At which order in the interaction does each density-matrix bound fail? The H₅⁻ star at 1.6 Å, (6e, 5o)

The 5 protons are one at the centre (last) and 4 equally spaced on a circle of radius 1.6 Å about it. H is the Coulomb Hamiltonian of 6 electrons in all 5 orbitals of STO-6G. The orbitals listed are the canonical Hartree–Fock orbitals of this H. This finite model is defined by its integrals in double precision, and its lower bounds say nothing about the continuum.

Orbitals (D2h labels; main atomic weights):
1 (ag): σ; H1/H2/H3/H4 1s 59%, H5 1s 41%
2 (b₁u): nonbonding; H2/H4 1s 100%
3 (b₂u): nonbonding; H1/H3 1s 100%
4 (ag): nonbonding; H1/H2/H3/H4 1s 100%
5 (ag): σ*; H5 1s 59%, H1/H2/H3/H4 1s 41%

The determinant Φ with occupations |22200⟩ lies at −1.9852 hartree. E is H's lowest singlet eigenvalue, in millihartree (mEh) from there, and −E will be called the correlation energy. Now let F be Φ's Fock operator and H(λ) = F + λ(H − F), with integrals again in double precision. E(λ) is its lowest singlet eigenvalue minus ⟨Φ|H(λ)|Φ⟩. How do the lower bounds on E(λ)/λ² depend on λ?

Energy bounds are rounded outwards (lower ones down, upper ones up). The gaps and percentages that follow come from the printed numbers.

⟨H⟩ is linear in the one- and two-electron density matrices (the moments), so its minimum under conditions that every state obeys is a lower bound, here certified in interval arithmetic. The minimizing moments are called the optimum. With annihilators a, occupations n = a†a and their total N, ⟨B†B⟩ ≥ 0 for any linear combination B of monomials aa (D), a†a† (Q) or a†a (G). For aaa (T1) or a†aa (T2), the three-electron terms cancel in ⟨B†B + BB†⟩ ≥ 0. The moments are spin-invariant, and obey the sum rules ⟨X(N − 6)⟩ = ⟨XS_z⟩ = 0 for X = 1 or a†a.

The orbital energies are −179, 94, 94, 363, 579 mEh. As λ → 0, E/λ² tends to the MP2 energy. In it, moving electrons i,j → a,b gives −c(x² + y² − xy)/Δ, with the repulsion integrals x = (i,a|j,b) and y = (i,b|j,a), the rise Δ in orbital energies, and c = 1, 2 or 4 orderings of the indices. The largest terms are:
2,2 → 4,4: (2,4|2,4) = 160, so −160²/538 = −47.6
3,3 → 4,4: (3,4|3,4) = 160, so −160²/538 = −47.6
2,2 → 4,5: (2,4|2,5) = −101, so −2×101²/754 = −27.1
3,3 → 4,5: (3,4|3,5) = 101, so −2×101²/754 = −27.1
1,1 → 5,5: (1,5|1,5) = 127, so −127²/1516 = −10.6
2,2 → 5,5: (2,5|2,5) = 66, so −66²/970 = −4.5
3,3 → 5,5: (3,5|3,5) = 66, so −66²/970 = −4.5
From unrounded integrals, all terms add up to −173.56 (uncertified).

Bounds on E/λ², from above by the numerically exact full-CI state Ψ, with each gap as a share of that correlation energy. Pauli caps each spin orbital at one electron, and – was not solved. At λ = 2, the lowest state is no longer one that resembles Φ.
λ | weight of Φ | upper | D+Pauli | DQ | DG | DQG | DQG+T1 | DQG+T1+T2
1/32 | 0.99973 | −176.3786 | −27561 (15526%) | −228.3 (29%) | −192.67 (9.2%) | −177.491 (0.63%) | −176.3840 (0.0031%) | –
1/16 | 0.99887 | −179.2524 | −13991 (7705%) | −231.3 (29%) | −196.64 (9.7%) | −180.426 (0.65%) | −179.2727 (0.011%) | –
1/8 | 0.9952 | −185.1393 | −7223 (3801%) | −237.9 (28%) | −205.06 (11%) | −186.597 (0.79%) | −185.2143 (0.041%) | −185.1397 (0.00022%)
1/4 | 0.9783 | −197.3287 | −3891 (1872%) | −252.9 (28%) | −223.5 (13%) | −199.88 (1.3%) | −197.658 (0.17%) | −197.3313 (0.0013%)
1/2 | 0.8973 | −221.5897 | −2494 (1026%) | −290.0 (31%) | −265.9 (20%) | −226.44 (2.2%) | −223.022 (0.65%) | −221.6040 (0.0065%)
1 | 0.607 | −253.1387 | −1611 (536%) | −346.5 (37%) | −334.5 (32%) | −263.36 (4.0%) | −257.01 (1.5%) | −253.1435 (0.0019%)
2 | 0.000 | −254.807 | −960 (277%) | −356.7 (40%) | −344.5 (35%) | −263.13 (3.3%) | −259.86 (2.0%) | −255.012 (0.080%)
−1/2 | 0.9606 | −136.2060 | −3083 (2163%) | −212.4 (56%) | −149.97 (10%) | −139.46 (2.4%) | −137.143 (0.69%) | −136.2087 (0.0020%)
−1 | 0.900 | −111.3980 | −1718 (1442%) | −218.2 (96%) | −123.67 (11%) | −115.56 (3.7%) | −113.203 (1.6%) | −111.4226 (0.022%)
seconds at λ = 1 | – | – | 0.01 | 0.01 | 0.02 | 0.02 | 0.03 | 0.1

If a gap in E goes as λᵖ, then doubling λ multiplies the gap in E/λ² by 2ᵖ⁻².
conditions | λ | p
D+Pauli | 1/32 to 1/16 | 2 + log₂(13811.7476/27384.6214) = 1.0
DQ | 1/32 to 1/16 | 2 + log₂(52.0476/51.9214) = 2.0
DG | 1/32 to 1/16 | 2 + log₂(17.3876/16.2914) = 2.1
DQG | 1/32 to 1/16 | 2 + log₂(1.1736/1.1124) = 2.1
DQG+T1 | 1/32 to 1/16 | 2 + log₂(0.0203/0.0054) = 3.9
DQG+T1+T2 | 1/4 to 1/2 | 2 + log₂(0.0143/0.0026) = 4.5
To judge by these couplings: D+Pauli fails already at first order; DQ, DG and DQG get the second-order (MP2) term wrong; DQG+T1 and DQG+T1+T2 have errors that fall much faster than λ².

An eigenvalue is the least value of a condition's mean square over B with coefficients of norm 1. These are uncertified, like the moments below (– if above −10⁻⁵).
λ | 1/8 | 1/4 | 1/2 | 1 | 2 | −1/2 | −1
G at the DQ optimum | −0.0039 | −0.018 | −0.092 | −0.42 | −1.0 | −0.025 | −0.12
T1 at the DQG optimum | −0.00015 | −0.00074 | −0.0040 | −0.023 | −0.059 | −0.0021 | −0.0069
T2 at the DQG optimum | −0.00017 | −0.00082 | −0.0045 | −0.033 | −0.11 | −0.0025 | −0.0083

At λ = 1/4, the DQ optimum violates G, for example on orbitals 2, 4 [nonbonding] and 5 [σ*]. Take B₁ = a†₄↓a₂↓, B₂ = a†₂↑a₄↑ and B₃ = a†₂↑a₅↑.
rounded mean of | Ψ | DQ
B₁†B₁ = n₂↓(1−n₄↓) = n₂↓ − n₂↓n₄↓ | 0.981 | 0.979
B₂†B₂ = (1−n₂↑)n₄↑ = n₄↑ − n₂↑n₄↑ | 0.009 | 0.009
B₃†B₃ = (1−n₂↑)n₅↑ = n₅↑ − n₂↑n₅↑ | 0.002 | 0.004
B₁†B₂ = a†₂↓a₄↓a†₂↑a₄↑ = a†₂↑a†₂↓a₄↓a₄↑ | −0.084 | −0.084
B₁†B₃ = a†₂↓a₄↓a†₂↑a₅↑ = −a†₂↑a†₂↓a₅↑a₄↓ | 0.039 | 0.058
B₂†B₃ = (1 − n₂↑)a†₄↑a₅↑ | −0.004 | 0.005
For B = B₁ + 5B₂ − 5B₃, the last column gives ⟨B†B⟩ = 0.979 + 25×0.009 + 25×0.004 − 10×0.084 − 10×0.058 − 50×0.005 = −0.366, against 0.226 in Ψ.

At λ = 1/4, the DQG optimum violates T1, for example on orbitals 1 [σ], 2, 3, 4 [nonbonding] and 5 [σ*]. Take B₁ = a₂↓a₂↑a₁↑, B₂ = a₃↓a₃↑a₁↑ and B₃ = a₅↑a₄↓a₁↑ (braces are anticommutators).
rounded mean of | Ψ | DQG
{B₁†, B₁} = n₁↑n₂↑n₂↓ + (1−n₁↑)(1−n₂↑)(1−n₂↓) = 1 − n₁↑ − n₂↑ − n₂↓ + n₁↑n₂↑ + n₁↑n₂↓ + n₂↑n₂↓ | 0.98881 | 0.98930
{B₂†, B₂} = n₁↑n₃↑n₃↓ + (1−n₁↑)(1−n₃↑)(1−n₃↓) | 0.98881 | 0.98930
{B₃†, B₃} = n₁↑n₄↓n₅↑ + (1−n₁↑)(1−n₄↓)(1−n₅↑) | 0.00310 | 0.00286
{B₁†, B₂} = [n₁↑ + (1−n₁↑)]a†₂↑a†₂↓a₃↓a₃↑ = a†₂↑a†₂↓a₃↓a₃↑ | 0.00434 | 0.00417
{B₁†, B₃} = [n₁↑ + (1−n₁↑)]a†₂↑a†₂↓a₅↑a₄↓ = a†₂↑a†₂↓a₅↑a₄↓ | −0.03891 | −0.03971
{B₂†, B₃} = [n₁↑ + (1−n₁↑)]a†₃↑a†₃↓a₅↑a₄↓ = a†₃↑a†₃↓a₅↑a₄↓ | 0.03891 | 0.03971
For B = B₁ − B₂ + 21B₃, the last column gives ⟨B†B + BB†⟩ = 0.98930 + 0.98930 + 441×0.00286 − 2×0.00417 − 42×0.03971 − 42×0.03971 = −0.10412, against 0.06760 in Ψ.

At λ = 1/4, the DQG optimum violates T2, for example on orbitals 1 [σ] and 2, 3 [nonbonding]. Take B₁ = a†₂↓a₃↑a₁↓ and B₂ = a†₁↑a₃↑a₂↑.
rounded mean of | Ψ | DQG
{B₁†, B₁} = n₁↓(1−n₂↓)n₃↑ + (1−n₁↓)n₂↓(1−n₃↑) = n₂↓ − n₁↓n₂↓ + n₁↓n₃↑ − n₂↓n₃↑ | 0.01047 | 0.01059
{B₂†, B₂} = (1−n₁↑)n₂↑n₃↑ + n₁↑(1−n₂↑)(1−n₃↑) | 0.00072 | 0.00009
{B₁†, B₂} = [n₃↑ + (1−n₃↑)]a†₁↑a†₁↓a₂↓a₂↑ = a†₁↑a†₁↓a₂↓a₂↑ | 0.00149 | 0.00158
In the last column the cross term's size exceeds the Cauchy–Schwarz limit √(0.01059×0.00009) = 0.00098. For B = B₁ − 5B₂, ⟨B†B + BB†⟩ = 0.01059 + 25×0.00009 − 10×0.00158 = −0.00296, against 0.01357 in Ψ.

At λ = 2, the DQ optimum violates G, for example on orbitals 2, 4 [nonbonding] and 5 [σ*]. Take B₁ = a†₂↑a₄↑ and B₂ = a†₅↓a₂↓.
rounded mean of | Ψ | DQ
B₁†B₁ = (1−n₂↑)n₄↑ = n₄↑ − n₂↑n₄↑ | 0.433 | 0.250
B₂†B₂ = n₂↓(1−n₅↓) = n₂↓ − n₂↓n₅↓ | 0.369 | 0.145
B₁†B₂ = a†₄↑a₂↑a†₅↓a₂↓ = a†₄↑a†₅↓a₂↓a₂↑ | 0.000 | 0.571
In the last column the cross term's size exceeds the Cauchy–Schwarz limit √(0.250×0.145) = 0.190. For B = B₁ − B₂, ⟨B†B⟩ = 0.250 + 0.145 − 2×0.571 = −0.747, against 0.802 in Ψ.

At λ = −1, the DG optimum violates Q, for example on orbitals 1 [σ] and 5 [σ*]. For B = a†₁↑a†₅↑, B†B = (1−n₁↑)(1−n₅↑) = 1 − n₁↑ − n₅↑ + n₁↑n₅↑ has the mean 0.004 in Ψ, but −0.006 in that optimum.

The DQ gap is 1.1 times the DG gap with repulsion (λ = 1), and 8.7 times it with attraction (λ = −1).